The ground-state spin of Fe₁₅ as a rectified pentagonal prism

All 15 sites are Fe³⁺ (s = 5/2). H = Σ J Sᵢ·Sⱼ over 30 bonds (model values, cm⁻¹):
J = 30 on the path 1–2–…–15, 1–3, 1–7, 1–15, 2–5, 2–6, 3–12, 4–10, 4–12, 5–10, 6–8, 7–15, 8–14, 9–11, 9–14, 11–13, 13–15
Without diagonalizing, which total spin from 1/2 to 75/2 has the least energy E(S)? M is the total Sᶻ.

Bounds are rounded outwards (lower ones down, upper ones up). Differences and the percentage come from the printed bounds.

Lieb–Mattis fails on the loop 1–2–3–1, with its 3 antiferromagnetic bonds. A best collinear state turns 2, 4, 7, 9, 13 down and frustrates 10 bonds, for an energy −5625 + 2×1875 = −1875 and |M| = 25/2. Others tie with it at |M| = 5/2 and 15/2.

S(A) sums the spins on the sites A, and a ⊗ b → c gives the sizes of two spins and of their sum. In a coupled state Sᵢ acts as gᵢS(A) (projection theorem), with g = 1 at first. Joining A to B adds the energy K times the product S(A)·S(B), where K = Σ J gᵢgⱼ over the bonds between them:
  Align S(1,6,9,13) to 10: g = 1/4.
  Align S(2,10,12) to 15/2: g = 1/3.
  Align S(3,5,11) to 15/2: g = 1/3.
  Align S(7,14) to 5: g = 1/2.
  Align S(8,15) to 5: g = 1/2.
  S(7,14) with S(8,15), 5 ⊗ 5 → 5: product (30 − 30 − 30)/2 = −15, K = 4×30×(1/2)×(1/2) = 30, energy −450; g scales by 1/2 and 1/2.
  S(1,6,9,13) with S(7,8,14,15), 10 ⊗ 5 → 5: product (30 − 110 − 30)/2 = −55, K = 8×30×(1/4)×(1/4) = 15, energy −825; g scales by (110 − 55)/30 = 11/6 and −5/6.
  S(2,10,12) with S(3,5,11), 15/2 ⊗ 15/2 → 7: product (56 − 63.75 − 63.75)/2 = −35.75, K = 6×30×(1/3)×(1/3) = 20, energy −715; g scales by 1/2 and 1/2.
  S(1,6,7,8,9,13,14,15) with S₄, 5 ⊗ 5/2 → 15/2: product (63.75 − 30 − 8.75)/2 = 12.5, K = 0, energy 0; g scales by (30 + 12.5)/63.75 = 2/3 and 1/3.
  S(1,4,6,7,8,9,13,14,15) with S(2,3,5,10,11,12), 15/2 ⊗ 7 → 1/2: product (0.75 − 63.75 − 56)/2 = −59.5, K = 8×30×(1/6)×(11/36) + 4×30×(1/6)×(1/3) = 170/9, energy −10115/9.
So min E ≤ −450 − 825 − 715 − 10115/9 = −28025/9, with S = 1/2. A matrix-product state certifies E(1/2) ≤ −3300.4. Any sector with a lower bound above that is out.

Split H − 150M into solvable pieces and their symmetry images, whose minima add up to a lower bound. M′ is a piece's own M:
  15 S(1,2,3)² − 75M′ is least at spin 3/2: 15×3.75 − 75×(3/2) = −56.25 [10 images]
The pieces' fields total 2×75 = 150 on every site. Subtract the squares' s(s+1) terms, 3937.5. The sum is −10×56.25 − 3937.5 = −4500, so at M = S, E(S) ≥ −4500 + 150S. That reaches −3300.4 at S ≈ 8.00, and excludes S ≥ 17/2.

A moment bound minimizes ⟨H⟩ requiring only ⟨O†O⟩ ≥ 0 for spin polynomials O of a given degree (at degree 3, scalars and vectors on connected sites), and that S² acts as S(S+1) in the moments used. Optimality adds two facts about a sector's lowest state: ⟨[H, Sᵢ·Sⱼ×Sₖ]⟩ = 0, and ⟨[O, [H, O]]⟩ ≥ 0 for O = Σ c Sᵢ·Sⱼ. Certified bounds on E(S) (costs are for S = 1/2), with a dash where one wasn't run:
S | multiplets | degree 1 (10 moments, <0.1 s) ≥ | degree 2 (339, 0.5 s) ≥ | + optimality (339, 0.9 s) ≥ | + degree 3 (2104, 10 s) ≥ | trial ≤
1/2 | 6.1×10⁸ | −3933.1 | −3432.4 | −3404.6 | −3352.2 | −3300.4
3/2 | 1.2×10⁹ | −3915.1 | −3416.1 | −3388.7 | −3336.5 | −3283.2
5/2 | 1.7×10⁹ | −3885.1 | −3388.0 | −3361.0 | −3309.0 | −3256.3
7/2 | 2.1×10⁹ | −3843.1 | −3347.9 | −3321.4 | −3269.7 | –
9/2 | 2.3×10⁹ | −3789.1 | −3295.8 | – | – | –
11/2 | 2.5×10⁹ | −3723.1 | −3231.3 | – | – | –
13/2 | 2.5×10⁹ | −3645.1 | −3154.4 | – | – | –
15/2 | 2.5×10⁹ | −3555.1 | −3064.4 | – | – | –
The spins not listed are already excluded.

Degree 1 removes none; degree 2 removes S = 9/2 to 15/2; optimality removes none; degree 3 removes S = 7/2. E(1/2) is enclosed to 51.8 cm⁻¹ (1.6% of 3300.4). The bounds don't decide among S = 1/2, 3/2 and 5/2. The trial energy for S = 3/2 is 17.2 cm⁻¹ above that for 1/2, and E(3/2) is enclosed to 53.3.

Uncertified, symmetrized ⟨Sᵢ·Sⱼ⟩ at S = 1/2 in the last relaxation (trial state in brackets), for one bond of each symmetry class: −3.80 (−3.74) on 1–2, −3.57 (−3.52) on 1–3.